Classical Heisenberg spins on the oblique lattice, with J₁, J₂, J₃ and J₅

The infinite oblique lattice consists of the integer points (x, y), with metric R² = 3x² + 2xy + 4y². Each site has a classical unit vector S in three dimensions, and H = Σ J Sᵢ·Sⱼ, counting each pair once, with couplings labelled by symmetry class.

class | R² | example | pairs per site
1 | 3 | (0,0) to (1,0) | 1
2 | 4 | (0,0) to (0,1) | 1
3 | 5 | (1,0) to (0,1) | 1
5 | 12 | (2,0) to (0,1), no site at its midpoint | 1

Bound the ground-state energy per site, E₀, for (J₁, J₂, J₃, J₅) = (3, 2, 3, 2), (−10, −6, 3, 1), (4, 1, 3, 1) and (10, 9, 6, −5).

Decimal bounds are rounded outwards (lower ones down, upper ones up). Gaps come from the printed bounds.

The Luttinger–Tisza method relaxes |S| = 1 on every site to ⟨|S|²⟩ = 1 on average. The energy is then a quadratic form in Fourier modes, so E₀ ≥ min λ(k), where λ is Λ = ½ Σ J e^(ik·r), summed over the separations r. Here k·r = ux + vy.
Λ = J₁ cos u + J₂ cos v + J₃ cos(u−v) + J₅ cos(2u−v)

Symmetric points of the zone give:
k₁ = (0°, 0°): J₁ + J₂ + J₃ + J₅
k₂ = (180°, 0°): J₂ + J₅ − J₁ − J₃
k₃ = (0°, 180°): J₁ − J₂ − J₃ − J₅
k₄ = (180°, 180°): J₃ − J₁ − J₂ − J₅

For (3, 2, 3, 2), in terms of each class's mean C = ⟨Sᵢ·Sⱼ⟩, the energy per site is E = 3C₁ + 2C₂ + 3C₃ + 2C₅ ≥ −10. A squared sum of the spins a, b, c, … of a cluster is never negative, and averaging it over the cluster's symmetry images constrains these means. Brackets give the classes of its pairs. Elaborate squares can do better than simple ones, but are listed only where they match the best bound from λ.
On the parallelogram a (0,0), b (1,0), c (−1,1), d (0,1) [ab, cd in class 1; ad in 2; ac, bd in 3; bc in 5], ⟨|a + b + c + d|²⟩ = 4 + 4C₁ + 2C₂ + 4C₃ + 2C₅, so L₁ = 2 + 2C₁ + C₂ + 2C₃ + C₅ ≥ 0. So E + 4 = (3/2)L₁ + (1/2)(1 + C₂) + (1/2)(1 + C₅) ≥ 0.
In floating point, λ = 10, −2, −4, −4 at the symmetric points. The least found is −4, at k₃ and k₄.
Collinear spins at azimuth k·r on the site at r, with k = (0°, 180°), all at polar angle 90° (as whenever none is given), have C = (1, −1, −1, −1) and E = −4. So E₀ = −4. Relative to the size of the upper bound, the gaps were 150% (bonds) and 0 (squares). The lower bound used only ⟨|S|²⟩ = 1, so it holds for every mode. The uniform mode has eigenvalue 10, so at magnetization M, E ≥ −4 + 14M², and a field h ≥ 28, which adds −hM, saturates the spins.

For (−10, −6, 3, 1), E = −10C₁ − 6C₂ + 3C₃ + C₅ ≥ −20.
On the triangle a (0,0), b (1,0), c (0,1) [ab in 1; ac in 2; bc in 3], ⟨|2a − b − c|²⟩ = 6 − 4C₁ − 4C₂ + 2C₃, so L₂ = 3 − 2C₁ − 2C₂ + C₃ ≥ 0.
On the sites of L₂, L₃ = ⟨|b + c − a|²⟩ = 3 − 2C₁ − 2C₂ + 2C₃ ≥ 0.
On (1,0), (2,0), (0,1) [ab in 1; ac in 3; bc in 5], L₄ = ⟨|b + c − a|²⟩ = 3 − 2C₁ − 2C₃ + 2C₅ ≥ 0. So E + 27/2 = 2L₂ + L₃ + (1/2)L₄ + 3(1 − C₁) ≥ 0.
Here λ = −12, 2, −8, 18 at the symmetric points. The least found is −12.4075, at k = (−28.4°, 38.8°). A grid of N steps along each reciprocal period misses at most B(2π/N)²/8, where B sums bounds on Λ's second derivatives in those phases. With B = 27, the grids N = 8, 64, 8192 (refined only where needed, in interval arithmetic) have the least λ = −12.0208, −12.4072, −12.4075, and so prove E₀ ≥ −14.2, −12.440, −12.4076.
Coplanar spins with k = (−28.4°, 38.8°) have C = (0.87965, 0.77934, 0.38752, −0.09758) and E ≤ −12.4075. So −12.4076 ≤ E₀ ≤ −12.4075. The gaps were 61% (bonds), 8.8% (squares) and 0.00081% (Luttinger–Tisza, all from the grid and rounding).

For (4, 1, 3, 1), E = 4C₁ + C₂ + 3C₃ + C₅ ≥ −9. Better, E + 5 = L₁ + 2(1 + C₁) + (1 + C₃) ≥ 0.
Here λ = 9, −5, −1, −3 at the symmetric points. The least found is −5, at k₂.
Collinear spins with k = (180°, 0°) have C = (−1, 1, −1, 1) and E = −5. So E₀ = −5. The gaps were 80% (bonds) and 0 (squares).

For (10, 9, 6, −5), E = 10C₁ + 9C₂ + 6C₃ − 5C₅ ≥ −30.
On the sites of L₄, L₅ = ⟨|a + b − c|²⟩ = 3 + 2C₁ − 2C₃ − 2C₅ ≥ 0.
On the sites of L₂, L₆ = ⟨|a + b + c|²⟩ = 3 + 2C₁ + 2C₂ + 2C₃ ≥ 0. So E + 19 = L₅ + 4L₆ + (1 + C₂) + 3(1 − C₅) ≥ 0.
Here λ = 20, −12, 0, −8 at the symmetric points. The least found is −17.7943, at k = (−123.4°, 128.6°). With B = 56, the grids N = 8, 64, 8192 have the least λ = −16.9706, −17.7917, −17.7943, and so prove E₀ ≥ −21.3, −17.860, −17.7944.
Coplanar spins with k = (−123.4°, 128.6°) have C = (−0.55048, −0.62388, −0.30902, 0.96410) and E ≤ −17.7943. So −17.7944 ≤ E₀ ≤ −17.7943. The gaps were 69% (bonds), 6.8% (squares) and 0.00056% (Luttinger–Tisza, all from the grid and rounding).